The curvature of the energy in N for atoms coupled to cavities on a star with three arms

The bonds ⟨ij⟩ are 1–2, 1–3, 1–4. N bosonic excitations hop by −Σ t(bᵢ†bⱼ + bⱼ†bᵢ). On sites 2, 3 and 4 a two-level atom holds at most one, at energy δ, and elsewhere a cavity holds any number, at energy 0. With E(N) the lowest eigenvalue, is G = E(N + 1) + E(N − 1) − 2E(N) positive?
  (a) N = 3; t = 3; δ = −4
  (b) N = 3; t = 1; δ = −8

Bounds are rounded outwards (lower ones down, upper ones up). Percentages come from the rounded numbers as printed.

(a) Take N = 2. Use the symmetric wavefunction ψ of the N positions, labelled by the sites' occupations. A hop from a site with n bosons then carries a factor n. No off-diagonal element is positive, so by Perron–Frobenius some ground state is nonnegative and has every symmetry. Up to the site permutations (2 3 4) and (2 3), the amplitudes (with their weights) are ψ₁ on 2000 (1), ψ₂ on 1100 (6), ψ₃ on 0110 (6). The weight w counts the configurations that share an amplitude, times N!/Π nᵢ!. H is symmetric for the squared norm Σ wψ², and ⟨H⟩ = Σ wψ(Hψ)/Σ wψ². On the amplitudes, H acts as
  (Hψ)₁ = −18ψ₂
  (Hψ)₂ = −3ψ₁ − 4ψ₂ − 6ψ₃
  (Hψ)₃ = −6ψ₂ − 8ψ₃
For any positive ψ, the lowest level is a weighted average of the entry-by-entry ratios Hψ/ψ, as the overlap of ψ with that nonnegative ground state shows. So the least ratio is a lower bound (Barta), while ⟨H⟩ is an upper bound. ψ = (4, 3, 3) gives Hψ = (−54, −42, −42), with ratios −13.5, −14, −14. The least gives E(2) ≥ −14, and ⟨H⟩ = (−216 − 756 − 756)/(16 + 54 + 54) = −432/31 ≤ −13.9354.

Take N = 3. The amplitudes (with their weights) are ψ₁ on 3000 (1), ψ₂ on 2100 (9), ψ₃ on 1110 (18), ψ₄ on 0111 (6). Now
  (Hψ)₁ = −27ψ₂
  (Hψ)₂ = −3ψ₁ − 4ψ₂ − 12ψ₃
  (Hψ)₃ = −6ψ₂ − 8ψ₃ − 3ψ₄
  (Hψ)₄ = −9ψ₃ − 12ψ₄
ψ = (35, 24, 21, 28) gives Hψ = (−648, −453, −396, −525), with ratios of about −18.51, −18.875, −18.86, −18.75. The least gives E(3) ≥ −151/8 = −18.875, and ⟨H⟩ = (−22680 − 97848 − 149688 − 88200)/(1225 + 5184 + 7938 + 4704) ≤ −18.8135.

Take N = 4. The amplitudes (with their weights) are ψ₁ on 4000 (1), ψ₂ on 3100 (12), ψ₃ on 2110 (36), ψ₄ on 1111 (24). Now
  (Hψ)₁ = −36ψ₂
  (Hψ)₂ = −3ψ₁ − 4ψ₂ − 18ψ₃
  (Hψ)₃ = −6ψ₂ − 8ψ₃ − 6ψ₄
  (Hψ)₄ = −9ψ₃ − 12ψ₄
ψ = (23, 14, 10, 9) gives Hψ = (−504, −305, −218, −198), with ratios of about −21.91, −21.79, −21.8, −22. The least gives E(4) ≥ −22, and ⟨H⟩ = (−11592 − 51240 − 78480 − 42768)/(529 + 2352 + 3600 + 1944) ≤ −21.8492.

Hence G ≥ −22 − 14 − 2·(−18.8135) = 1.627 and G ≤ −21.8492 − 13.9354 − 2·(−18.875) = 1.9654, a range of 18% of the uncertified numerical value 1.841. So G > 0, and at any chemical potential μ strictly between −4.8135 and −3.1865, E − μN is lower at N = 3 than at 2 or 4.

(b) Take N = 2. Up to the site permutations (2 3 4) and (2 3), the amplitudes (with their weights) are ψ₁ on 2000 (1), ψ₂ on 1100 (6), ψ₃ on 0110 (6). Now
  (Hψ)₁ = −6ψ₂
  (Hψ)₂ = −ψ₁ − 8ψ₂ − 2ψ₃
  (Hψ)₃ = −2ψ₂ − 16ψ₃
ψ = (1, 2, 8) gives Hψ = (−12, −33, −132), with ratios −12, −16.5, −16.5. The least gives E(2) ≥ −33/2 = −16.5, and ⟨H⟩ = (−12 − 396 − 6336)/(1 + 24 + 384) = −6744/409 ≤ −16.4889.

Take N = 3. The amplitudes (with their weights) are ψ₁ on 3000 (1), ψ₂ on 2100 (9), ψ₃ on 1110 (18), ψ₄ on 0111 (6). Now
  (Hψ)₁ = −9ψ₂
  (Hψ)₂ = −ψ₁ − 8ψ₂ − 4ψ₃
  (Hψ)₃ = −2ψ₂ − 16ψ₃ − ψ₄
  (Hψ)₄ = −3ψ₃ − 24ψ₄
ψ = (1, 1, 3, 23) gives Hψ = (−9, −21, −73, −561), with ratios of about −9, −21, −24.33, −24.39. The least gives E(3) ≥ −561/23 ≥ −24.3914, and ⟨H⟩ = (−9 − 189 − 3942 − 77418)/(1 + 9 + 162 + 3174) ≤ −24.3747.

Take N = 4. The amplitudes (with their weights) are ψ₁ on 4000 (1), ψ₂ on 3100 (12), ψ₃ on 2110 (36), ψ₄ on 1111 (24). Now
  (Hψ)₁ = −12ψ₂
  (Hψ)₂ = −ψ₁ − 8ψ₂ − 6ψ₃
  (Hψ)₃ = −2ψ₂ − 16ψ₃ − 2ψ₄
  (Hψ)₄ = −3ψ₃ − 24ψ₄
ψ = (2, 3, 8, 32) gives Hψ = (−36, −74, −198, −792), with ratios of about −18, −24.67, −24.75, −24.75. The least gives E(4) ≥ −99/4 = −24.75, and ⟨H⟩ = (−72 − 2664 − 57024 − 608256)/(4 + 108 + 2304 + 24576) ≤ −24.7486.

Hence G ≥ −24.75 − 16.5 − 2·(−24.3747) = 7.4994 and G ≤ −24.7486 − 16.4889 − 2·(−24.3914) = 7.5453, a range of 0.61% of the numerical value 7.520. So G > 0, and at any chemical potential μ strictly between −7.8747 and −0.3753, E − μN is lower at N = 3 than at 2 or 4.